Single positivity conditions for spinless fermions on a graph of five sites and six bonds

The c are fermion operators, and n = c†c. There are N particles. Enclose the lowest eigenvalue E₀ of
  (a) H = 3n₁n₂ + 3n₁n₃ + 3n₂n₃ + 3n₂n₄ + 3n₃n₄ + 3n₄n₅ − (c†₁c₂ + c†₁c₃ + c†₂c₃ + c†₂c₄ + c†₃c₄ + c†₄c₅ + h.c.); N = 2
  (b) H = 8n₁n₂ + 8n₁n₃ + 2n₂n₃ + 2n₂n₄ + 2n₃n₄ + 8n₄n₅ − (c†₁c₂ + c†₁c₃ + c†₂c₃ − c†₂c₄ − c†₃c₄ + c†₄c₅ + h.c.); N = 2

Bounds are rounded outwards (lower ones down, upper ones up). Percentages come from the rounded numbers as printed.

(a) H is unchanged by complex conjugation and the site permutation (2 3). Average the ground state over the group that these generate, and write ≃ between operators that then have equal means. Then H ≃ −4c†₁c₂ − 2c†₂c₃ − 4c†₂c₄ − 2c†₄c₅ + 6n₁n₂ + 3n₂n₃ + 6n₂n₄ + 3n₄n₅. The aim is to write this as a constant plus positive multiples of operators P with ⟨P⟩ ≥ 0. Below, |A|² is A†A. The standard conditions D, Q and G are A†A for A made of cc, c†c† and c†c, while T1 and T2 are A†A + AA† for ccc and c†cc.

With inequalities on single sites and bonds, the operators are
  P₁ = 2 − Σn ≃ 2 − n₁ − 2n₂ − n₄ − n₅ (mean 0)
  P₂ = n₁n₂ (D)
  P₃ = |n₁(1 − n₂) − c†₁c₂|² = n₁ + n₂ − 2n₁n₂ − (c†₁c₂ + h.c.) ≃ n₁ + n₂ − 2c†₁c₂ − 2n₁n₂
  P₄ = n₂n₃ (D)
  P₅ = (1 − n₂)(1 − n₃) = 1 − n₂ − n₃ + n₂n₃ ≃ 1 − 2n₂ + n₂n₃ (Q)
  P₆ = |n₂(1 − n₃) − c†₂c₃|² = n₂ + n₃ − 2n₂n₃ − (c†₂c₃ + h.c.) ≃ 2n₂ − 2c†₂c₃ − 2n₂n₃
  P₇ = n₂n₄ (D)
  P₈ = (1 − n₂)(1 − n₄) = 1 − n₂ − n₄ + n₂n₄ (Q)
  P₉ = |n₂(1 − n₄) − c†₂c₄|² = n₂ + n₄ − 2n₂n₄ − (c†₂c₄ + h.c.) ≃ n₂ + n₄ − 2c†₂c₄ − 2n₂n₄
  P₁₀ = n₄n₅ (D)
  P₁₁ = |n₄(1 − n₅) − 2c†₄c₅|² = n₄ + 4n₅ − 5n₄n₅ − (2c†₄c₅ + h.c.) ≃ n₄ + 4n₅ − 4c†₄c₅ − 5n₄n₅
Then 4H ≃ 8P₁ + 40P₂ + 8P₃ + 17P₄ + 3P₅ + 4P₆ + 38P₇ + 2P₈ + 8P₉ + 22P₁₀ + 2P₁₁ − 21, so E₀ ≥ −21/4 = −5.25.

Allowing triangles too, the new operators are
  P₁₂ = (1 − n₄)(1 − n₅) = 1 − n₄ − n₅ + n₄n₅ (Q)
  P₁₃ = |n₄(1 − n₅) − c†₄c₅|² = n₄ + n₅ − 2n₄n₅ − (c†₄c₅ + h.c.) ≃ n₄ + n₅ − 2c†₄c₅ − 2n₄n₅
  P₁₄ = |c†₁ + c†₂ + c†₃|² = 3 − n₁ − n₂ − n₃ − (c†₁c₂ + c†₁c₃ + c†₂c₃ + h.c.) ≃ 3 − n₁ − 2n₂ − 4c†₁c₂ − 2c†₂c₃
  P₁₅ = |2c₁ − c₂ − 2c₃|² = 4n₁ + n₂ + 4n₃ − (2c†₁c₂ + 4c†₁c₃ − 2c†₂c₃ + h.c.) ≃ 4n₁ + 5n₂ − 12c†₁c₂ + 4c†₂c₃
  P₁₆ = |c†₂ + c†₃ + c†₄|² = 3 − n₂ − n₃ − n₄ − (c†₂c₃ + c†₂c₄ + c†₃c₄ + h.c.) ≃ 3 − 2n₂ − n₄ − 2c†₂c₃ − 4c†₂c₄
  P₁₇ = |c₂ + 2c₃ − 2c₄|² = n₂ + 4n₃ + 4n₄ + (2c†₂c₃ − 2c†₂c₄ − 4c†₃c₄ + h.c.) ≃ 5n₂ + 4n₄ + 4c†₂c₃ − 12c†₂c₄
Then 7H ≃ 42P₂ + 27P₄ + 3P₆ + 42P₇ + 28P₁₀ + 7P₁₂ + 7P₁₃ + 4P₁₄ + P₁₅ + 4P₁₆ + P₁₇ − 31, so E₀ ≥ −31/7 ≥ −4.4286.

For an upper bound, take the state (unnormalized; a ket lists its sites' occupations, and its own creation operators stand in the order of those sites):
  |11000⟩ + |10100⟩ + 4|10010⟩ + 5|10001⟩ + 2|01010⟩ + 5|01001⟩ + 2|00110⟩ + 5|00101⟩ + 2|00011⟩ on sites 1, 2, 3, 4 and 5, with ⟨c†₁c₂⟩ = ⟨c†₁c₃⟩ = 11/35, ⟨c†₂c₃⟩ = 2/7, ⟨c†₂c₄⟩ = ⟨c†₃c₄⟩ = 2/15, ⟨c†₄c₅⟩ = 8/21, ⟨n₁n₂⟩ = ⟨n₁n₃⟩ = 1/105, ⟨n₂n₃⟩ = 0, ⟨n₂n₄⟩ = ⟨n₃n₄⟩ = ⟨n₄n₅⟩ = 4/105
This gives −4·(11/35) − 2·(2/7) − 4·(2/15) − 2·(8/21) = −328/105 from the hopping and 6·(1/105) + 9·(4/105) = 2/5 from the interaction. So ⟨H⟩ = −286/105 ≤ −2.7238.

Hence −4.4286 ≤ E₀ ≤ −2.7238, a gap of 55% of the energy that the trial state gains by hopping (3.124). Numerically (uncertified) E₀ ≈ −2.7314, so the lower bound has over 99% of the slack.

(b) Average as before. Then H ≃ −4c†₁c₂ − 2c†₂c₃ + 4c†₂c₄ − 2c†₄c₅ + 16n₁n₂ + 2n₂n₃ + 4n₂n₄ + 8n₄n₅.

With inequalities on single sites and bonds, the operators are
  P₁ = 2 − Σn ≃ 2 − n₁ − 2n₂ − n₄ − n₅ (mean 0)
  P₂ = n₁n₂ (D)
  P₃ = |n₁(1 − n₂) − c†₁c₂|² = n₁ + n₂ − 2n₁n₂ − (c†₁c₂ + h.c.) ≃ n₁ + n₂ − 2c†₁c₂ − 2n₁n₂
  P₄ = n₂n₃ (D)
  P₅ = (1 − n₂)(1 − n₃) = 1 − n₂ − n₃ + n₂n₃ ≃ 1 − 2n₂ + n₂n₃ (Q)
  P₆ = |n₂(1 − n₃) − c†₂c₃|² = n₂ + n₃ − 2n₂n₃ − (c†₂c₃ + h.c.) ≃ 2n₂ − 2c†₂c₃ − 2n₂n₃
  P₇ = n₂n₄ (D)
  P₈ = (1 − n₂)(1 − n₄) = 1 − n₂ − n₄ + n₂n₄ (Q)
  P₉ = |n₂(1 − n₄) + c†₂c₄|² = n₂ + n₄ − 2n₂n₄ + (c†₂c₄ + h.c.) ≃ n₂ + n₄ + 2c†₂c₄ − 2n₂n₄
  P₁₀ = n₄n₅ (D)
  P₁₁ = |n₄(1 − n₅) − 2c†₄c₅|² = n₄ + 4n₅ − 5n₄n₅ − (2c†₄c₅ + h.c.) ≃ n₄ + 4n₅ − 4c†₄c₅ − 5n₄n₅
Then 4H ≃ 8P₁ + 80P₂ + 8P₃ + 13P₄ + 3P₅ + 4P₆ + 30P₇ + 2P₈ + 8P₉ + 42P₁₀ + 2P₁₁ − 21, so E₀ ≥ −21/4 = −5.25.

Allowing triangles too, the new operators are
  P₁₂ = (1 − n₄)(1 − n₅) = 1 − n₄ − n₅ + n₄n₅ (Q)
  P₁₃ = |n₄(1 − n₅) − c†₄c₅|² = n₄ + n₅ − 2n₄n₅ − (c†₄c₅ + h.c.) ≃ n₄ + n₅ − 2c†₄c₅ − 2n₄n₅
  P₁₄ = |c†₁ + c†₂ + c†₃|² = 3 − n₁ − n₂ − n₃ − (c†₁c₂ + c†₁c₃ + c†₂c₃ + h.c.) ≃ 3 − n₁ − 2n₂ − 4c†₁c₂ − 2c†₂c₃
  P₁₅ = |2c₁ − c₂ − 2c₃|² = 4n₁ + n₂ + 4n₃ − (2c†₁c₂ + 4c†₁c₃ − 2c†₂c₃ + h.c.) ≃ 4n₁ + 5n₂ − 12c†₁c₂ + 4c†₂c₃
  P₁₆ = |c†₂ + c†₃ − c†₄|² = 3 − n₂ − n₃ − n₄ − (c†₂c₃ − c†₂c₄ − c†₃c₄ + h.c.) ≃ 3 − 2n₂ − n₄ − 2c†₂c₃ + 4c†₂c₄
  P₁₇ = |c₂ + 2c₃ + 2c₄|² = n₂ + 4n₃ + 4n₄ + (2c†₂c₃ + 2c†₂c₄ + 4c†₃c₄ + h.c.) ≃ 5n₂ + 4n₄ + 4c†₂c₃ + 12c†₂c₄
Then 7H ≃ 112P₂ + 20P₄ + 3P₆ + 28P₇ + 63P₁₀ + 7P₁₂ + 7P₁₃ + 4P₁₄ + P₁₅ + 4P₁₆ + P₁₇ − 31, so E₀ ≥ −31/7 ≥ −4.4286.

For an upper bound, take the state:
  |11000⟩ + |10100⟩ − 5|10010⟩ − 6|10001⟩ − 3|01010⟩ − 6|01001⟩ − 3|00110⟩ − 6|00101⟩ + |00011⟩ on sites 1, 2, 3, 4 and 5, with ⟨c†₁c₂⟩ = ⟨c†₁c₃⟩ = 51/154, ⟨c†₂c₃⟩ = 23/77, ⟨c†₂c₄⟩ = ⟨c†₃c₄⟩ = −1/14, ⟨c†₄c₅⟩ = 3/7, ⟨n₁n₂⟩ = ⟨n₁n₃⟩ = ⟨n₄n₅⟩ = 1/154, ⟨n₂n₃⟩ = 0, ⟨n₂n₄⟩ = ⟨n₃n₄⟩ = 9/154
This gives −4·(51/154) − 2·(23/77) + 4·(−1/14) − 2·(3/7) = −236/77 from the hopping and 24·(1/154) + 4·(9/154) = 30/77 from the interaction. So ⟨H⟩ = −206/77 ≤ −2.6753.

Hence −4.4286 ≤ E₀ ≤ −2.6753, a gap of 57% of the energy that the trial state gains by hopping (3.065). Numerically E₀ ≈ −2.7078, so the lower bound has 98% of the slack.